Gap of an XYZ ferromagnet at its factorizing field on the honeycomb lattice with a site on every edge

Spins ½ sit on the honeycomb lattice with a site on every edge (each corner site has 3 neighbours; each edge site has 2 neighbours). H sums a term h over the bonds: P + Q, where P projects on 3|↑↑⟩ − 5|↓↓⟩ and Q on the singlet. Bound the least nonzero level Δ in the limit of large tori.

All bounds are rounded outwards (lower ones down, upper ones up). The percentage width comes from the printed bounds.

In Pauli matrices, h = 1/2 − (8/17)XX′ − (1/34)YY′ − (2/17)(Z + Z′). The two uniform products of |↑⟩ ± (√15/5)|↓⟩ have zero energy, and overlap by 1/4 per site. This H also governs the second moments of a random circuit of Haar gates on sites of dimension 4.

Upper bounds. Call one ground state's spin 0 and the orthogonal spin 1. Then h gives 01 the energy 16/17 and 11 the energy 2/17, with amplitude −1/17 for 01 ↔ 10 and −√15/17 for 01 ↔ 11. Waves of a few flips become orthogonal to both ground states on large tori. One flip spread evenly over all sites costs 12/5 × 15/17 = 36/17. The normalized uniform waves of one flip on corner sites, one flip on edge sites and two on bonds have the matrix [[48/17,−√6/17,−3√5/17], [−√6/17,32/17,−√30/17], [−3√5/17,−√30/17,50/17]], whose lowest level gives Δ ≤ 1.74. The best one-flip Bloch wave found gives Δ ≤ 1.87. Bloch waves of all configurations within 1, 2, 3 moves of one flip (11, 29, 81 per cell, 0.05 s) give 1.74, 1.71, 1.70, and 80.1% of the best one's weight is on single flips. Allowing up to 5 moves gains nothing in the first 3 digits.

Lower bounds come from H² ≥ γH. In H², products of disjoint bonds are ≥ 0, and adjacent ones obey {h,h′} ≥ −c(h + h′), with c set by the worse parity sector of three spins:
on ↑↑↑, ↓↓↑, ↓↑↓, ↑↓↓: h + h′ = [[18,−15,0,−15], [−15,42,−17,0], [0,−17,34,−17], [−15,0,−17,42]]/34, {h,h′} = [[81,−195,255,−195], [−195,425,−357,257], [255,−357,289,−357], [−195,257,−357,425]]/578, c = 4/17
Also h² = h. So each bond is left with γ = 1 − 3 × 4/17, and Δ ≥ 5/17.

Knabe's argument squares the star of bonds at each site, which counts each adjacent pair once and each h² twice. The star of 3 at corner sites has gap (51 − √545)/34 ≥ 0.813 and the star of 2 at edge sites has gap 13/17. Then each bond is left with γ = 0.813 + 13/17 − 1, and Δ ≥ 0.577.

A semidefinite program instead splits H² − γH, sharing out its nearby products and each P and Q among clusters so that every cluster's operator is ≥ 0:
clusters added | shapes so far | unknown weights | Δ ≥ | seconds
three connected sites | 2 | 4 | 0.294 | 0.02
a site with its neighbours and all their mutual bonds | 3 | 7 | 0.578 | 0.02
all connected sets of 4 | 4 | 16 | 0.587 | 0.04
all connected sets of 5 | 7 | 42 | 0.612 | 0.1
Without the products of disjoint bonds, the last row would give 0.597.

So 0.612 ≤ Δ ≤ 1.70, a width of 64% of the upper bound.